Euler–Rayleigh sums for a confined well in two dimensions

(a) A particle in two dimensions is kept in r < 1, with ∂ψ/∂n = −ψ at r = 1. It has H = p² − λv, with ħ = 1 and v = 1/r − 1. Enclose the coupling λ₁ above which it has a negative level. Also bound the next such coupling λ₂ with the same symmetry.
(b) Enclose the coupling λ₁ above which it has a negative level with angular momentum ℓ = 1. The rest is as in (a).
(c) Enclose the coupling λ₁ above which it has a negative level with angular momentum ℓ = 2. The rest is as in (a).

Bounds are rounded outwards (lower ones down, upper ones up). Gaps and percentages come from the rounded numbers as printed.

(a) The lowest state f is radial. Here ∇²f = f″ + f′/r, with weight r. The wall sets f′(1) = −f(1). The regular solution of −∇²f = λvf is Σ(−λ)ᵏfₖ, with f₀ = 1, and each rⁿ in vfₖ puts rⁿ⁺²/((n + 2)²) into fₖ₊₁. With cₖ = fₖ(1) + fₖ′(1), Σ(−λ)ᵏcₖ is entire of order ½ and equals Π(1 − λ/λⱼ). Newton's identities give sₖ = Σλⱼ⁻ᵏ, and sₖ^(−1/k) < λ₁ < sₖ₋₁/sₖ.

Order 1:
  f₁ = r − r²/4
  c₁ = 2 − 3/4 = 5/4
  s₁ = c₁ = 5/4
so λ₁ ≥ 0.8.

Order 2:
  f₂ = r²/4 − 5r³/36 + r⁴/64
  c₂ = 3/4 − 5/9 + 5/64 = 157/576
  s₂ = c₁s₁ − 2c₂ = 25/16 − 157/288 = 293/288
so λ₁ ≥ 0.9914 and λ₁ ≤ 1.2287.

Order 3:
  f₃ = r³/36 − 7r⁴/288 + 89r⁵/14400 − r⁶/2304
  c₃ = 1/9 − 35/288 + 89/2400 − 7/2304 = 1361/57600
  s₃ = c₁s₂ − c₂s₁ + 3c₃ = 1465/1152 − 785/2304 + 1361/19200 = 1603/1600
so λ₁ ≥ 0.99937 and λ₁ ≤ 1.01546.

Order 4:
  f₄ = r⁴/576 − r⁵/480 + 439r⁶/518400 − 127r⁷/940800 + r⁸/147456
  c₄ = 5/576 − 1/80 + 3073/518400 − 127/117600 + 1/16384 = 70849/65028096
  s₄ = c₁s₃ − c₂s₂ + c₃s₁ − 4c₄ = 1603/1280 − 46001/165888 + 1361/46080 − 70849/16257024 = 81302981/81285120
so λ₁ ≥ 0.999945 and λ₁ ≤ 1.001655.

So 0.999945 ≤ λ₁ ≤ 1.001655, a gap of 0.17% of λ₁ itself. Numerically (uncertified) λ₁ ≈ 1.0000000. On the same scale the lower bounds 0.800000, 0.991400, 0.999370 and 0.999945 miss it by 20%, 0.86%, 0.063% and 0.0055%, and the upper bounds 1.228700, 1.015460 and 1.001655 by 23%, 1.5% and 0.17%.

Removing the first term from s₂, which works best, gives λ₂ ≥ (293/288 − 1/1.001655²)^(−1/2) ≥ 6.9, against about 8.25 (uncertified).

(b) Writing ψ = re^(iθ)f(r) makes f a radial function in 4 dimensions, with ∇²f = f″ + 3f′/r and weight r³. The wall sets f′(1) = −2f(1). The regular solution of −∇²f = λvf is Σ(−λ)ᵏfₖ, with f₀ = 1, and each rⁿ in vfₖ puts rⁿ⁺²/((n + 2)(n + 4)) into fₖ₊₁. With cₖ = fₖ(1) + fₖ′(1)/2, Σ(−λ)ᵏcₖ is entire of order ½ and equals Π(1 − λ/λⱼ).

Order 1:
  f₁ = r/3 − r²/8
  c₁ = 1/2 − 1/4 = 1/4
  s₁ = c₁ = 1/4
so λ₁ ≥ 4.

Order 2:
  f₂ = r²/24 − 11r³/360 + r⁴/192
  c₂ = 1/12 − 11/144 + 1/64 = 13/576
  s₂ = c₁s₁ − 2c₂ = 1/16 − 13/288 = 5/288
so λ₁ ≥ 7.58 and λ₁ ≤ 14.4.

Order 3:
  f₃ = r³/360 − 13r⁴/4320 + 103r⁵/100800 − r⁶/9216
  c₃ = 1/144 − 13/1440 + 103/28800 − 1/2304 = 61/57600
  s₃ = c₁s₂ − c₂s₁ + 3c₃ = 5/1152 − 13/2304 + 61/19200 = 3/1600
so λ₁ ≥ 8.1 and λ₁ ≤ 9.26.

Order 4:
  f₄ = r⁴/8640 − r⁵/6048 + 1219r⁶/14515200 − 1823r⁷/101606400 + r⁸/737280
  c₄ = 1/2880 − 1/1728 + 1219/3628800 − 1823/22579200 + 1/147456 = 49561/1625702400
  s₄ = c₁s₃ − c₂s₂ + c₃s₁ − 4c₄ = 3/6400 − 65/165888 + 61/230400 − 49561/406425600 = 17861/81285120
so λ₁ ≥ 8.213 and λ₁ ≤ 8.534.

So 8.213 ≤ λ₁ ≤ 8.534, a gap of 3.9% of λ₁ itself. Numerically (uncertified) λ₁ ≈ 8.2482. On the same scale the lower bounds 4.000, 7.580, 8.100 and 8.213 miss it by 52%, 8.1%, 1.8% and 0.43%, and the upper bounds 14.400, 9.260 and 8.534 by 75%, 12% and 3.5%.

Removing the first term from s₂, which works best, gives λ₂ ≥ (5/288 − 1/8.534²)^(−1/2) ≥ 16.5, against about 23.3 (uncertified).

(c) Writing ψ = r²e^(2iθ)f(r) makes f a radial function in 6 dimensions, with ∇²f = f″ + 5f′/r and weight r⁵. The wall sets f′(1) = −3f(1). The regular solution of −∇²f = λvf is Σ(−λ)ᵏfₖ, with f₀ = 1, and each rⁿ in vfₖ puts rⁿ⁺²/((n + 2)(n + 6)) into fₖ₊₁. With cₖ = fₖ(1) + fₖ′(1)/3, Σ(−λ)ᵏcₖ is entire of order ½ and equals Π(1 − λ/λⱼ).

Order 1:
  f₁ = r/5 − r²/12
  c₁ = 4/15 − 5/36 = 23/180
  s₁ = c₁ = 23/180
so λ₁ ≥ 7.8.

Order 2:
  f₂ = r²/60 − 17r³/1260 + r⁴/384
  c₂ = 1/36 − 17/630 + 7/1152 = 277/40320
  s₂ = c₁s₁ − 2c₂ = 529/32400 − 277/20160 = 2347/907200
so λ₁ ≥ 19.6 and λ₁ ≤ 49.4.

Order 3:
  f₃ = r³/1260 − 19r⁴/20160 + 649r⁵/1814400 − r⁶/23040
  c₃ = 1/630 − 19/8640 + 649/680400 − 1/7680 = 659/3110400
  s₃ = c₁s₂ − c₂s₁ + 3c₃ = 53981/163296000 − 6371/7257600 + 659/1036800 = 7213/81648000
so λ₁ ≥ 22.4 and λ₁ ≤ 29.3.

So 22.4 ≤ λ₁ ≤ 29.3, a gap of 29% of λ₁ itself. Numerically (uncertified) λ₁ ≈ 23.70. On the same scale the lower bounds 7.8, 19.6 and 22.4 miss it by 67%, 17% and 5.5%, and the upper bounds 49.4 and 29.3 by 108% and 24%.

Removing the first term from s₃, which works best, gives λ₂ ≥ (7213/81648000 − 1/29.3³)^(−1/3) ≥ 27.4, against about 46.5 (uncertified).